CF₃ torsion in (trifluoromethyl)arsine: the A–E splitting

The CF₃ group of (trifluoromethyl)arsine (SMILES FC(F)(F)[AsH2]) turns about its C–As bond. In cm⁻¹, on 2π-periodic functions,

H = −3.82 d²/dφ² + V, V = 629(1 − cos 3φ)/2 − 5(1 − cos 6φ)/2.

V was fitted to MP2/def2-TZVPP energies along a relaxed scan, and F = 3.82 comes from the reduced moment of inertia; the rounded numbers define H.

H mixes the waves exp(imφ) only within a class of m modulo 3. Let E_A and E_E be the lowest levels for m ≡ 0 and m ≡ 1, and bound δ = E_E − E_A. All claims are about this model, not about experiment.

Bounds, including derived ones, are rounded outwards (lower ones down, upper ones up). Widths, ratios and the difference of two Ritz values come from the printed numbers.

With c = cos 3φ, V = 309.5 − 314.5c + 5c² ≥ 0. The positive function exp(bc) has local energy Hψ/ψ = V + 34.38(bc − b²(1 − c²)). At b = 2 that is 171.98 − 245.74c + 142.52c², least at c = 0.862, so by Barta's inequality both levels are at least 66.05.

In plane waves the diagonal is 3.82m² + 312, and m is coupled to m ± 3 by −157.25 and to m ± 6 by 1.25. For E_E keep the 5 waves m = −5, −2, 1, 4, 7, whose diagonal entries are 407.5, 327.28, 315.82, 373.12, 499.18. The lowest eigenvector of this block is about (0.265, 0.565, 0.642, 0.418, 0.153), and gives E_E ≤ 75.8.

Since V ≥ 0 and E_E ≤ 75.8, on the omitted waves H − E_E is at least the diagonal matrix 3.82m² − 75.8, which is 168.68 at m = −8, 306.2 at m = 10, 386.42 at m = −11 and 569.78 at m = 13, and larger beyond. Eliminating them (a Schur complement) therefore takes at most Σₘ H_am H_mb/(3.82m² − 75.8) from the block, as a matrix in a and b. The corners lose 157.25²/168.68 + 1.25²/386.42 = 146.60 at m = −5 and 157.25²/306.2 + 1.25²/569.78 = 80.759 at m = 7; the off-diagonal entries beside them lose −1.17 and −0.642, and the diagonal loses 0.00926 at m = −2 and 0.00510 at m = 4. With 56.8 subtracted from its diagonal, the lowered block has the positive pivots 204.1, 151.1, 97.35, 66.46, 2.0. So E_E ≥ 56.8.

Keeping more waves of least |m| in each class gives (fewer than 3 do not bound δ, and are left out):

waves | E_A | E_E | δ | width/final δ | time
3 | [−513, 107] | ≤ 109.6 | no bound | – | 5 ms
5 | [63.3, 74.7] | [56.8, 75.8] | [−18, 13] | 570000 | 20 ms
7 | [70.14, 70.60] | [69.98, 70.74] | [−0.7, 0.6] | 24000 | 30 ms
9 | [70.324, 70.336] | [70.321, 70.343] | [−0.015, 0.019] | 630 | 50 ms
11 | [70.32782, 70.32796] | [70.32783, 70.32815] | [−0.00013, 0.00033] | 8.5 | 70 ms
13 | [70.32784834, 70.32784929] | [70.3279021, 70.3279049] | [5.28×10⁻⁵, 5.66×10⁻⁵] | 0.070 | 100 ms
15 | [70.3278484975, 70.3278485014] | [70.327902655, 70.327902669] | [5.4153×10⁻⁵, 5.4172×10⁻⁵] | 0.00035 | 100 ms
17 | [70.32784849799, 70.32784849801] | [70.32790265763, 70.32790265768] | [5.415962×10⁻⁵, 5.415969×10⁻⁵] | 1.3×10⁻⁶ | 100 ms

With 3 waves the omitted floor, 95.5 at |m| = 5, is not above the rounded upper bound 109.6, so E_E has no Schur bound. Barta's bound misses E_A by 4.3, or 79000 times δ, and the Schur bound overtakes it with 7 waves. The two levels' brackets separate with 13 waves. The difference of two Ritz values is no bound: with 11 waves it is 0.00019. For (trifluoromethyl)arsine the splitting is 1.6236 to 1.6237 MHz, 1.42×10⁻⁵ of the free rotor's value 3.82 cm⁻¹.

Changing one thing at a time:

change | waves | E_A | δ | lower end/5.415962×10⁻⁵
cos 6φ term dropped | 17 | [71.309, 71.310] | [5.11756×10⁻⁵, 5.11758×10⁻⁵] | 0.945
coefficient 629 lowered to 530 | 15 | [64.215, 64.216] | [0.0001933, 0.0001934] | 3.57
coefficient 629 raised to 720 | 17 | [75.525, 75.526] | [1.816×10⁻⁵, 1.817×10⁻⁵] | 0.335

Without the term in cos 6φ H is Mathieu's operator with q = 629/34.38 ≈ 18.2955. The deep-well formula 206.28·√(2/π)·q^(3/4)·exp(−4√q) gives 5.404×10⁻⁵, which is 1.06 times the certified 5.11756×10⁻⁵.

Gaps and ratios use the printed bounds unless stated. Intermediate decimals and uncertified values are each rounded from full precision. The final splitting is the row with 17 waves.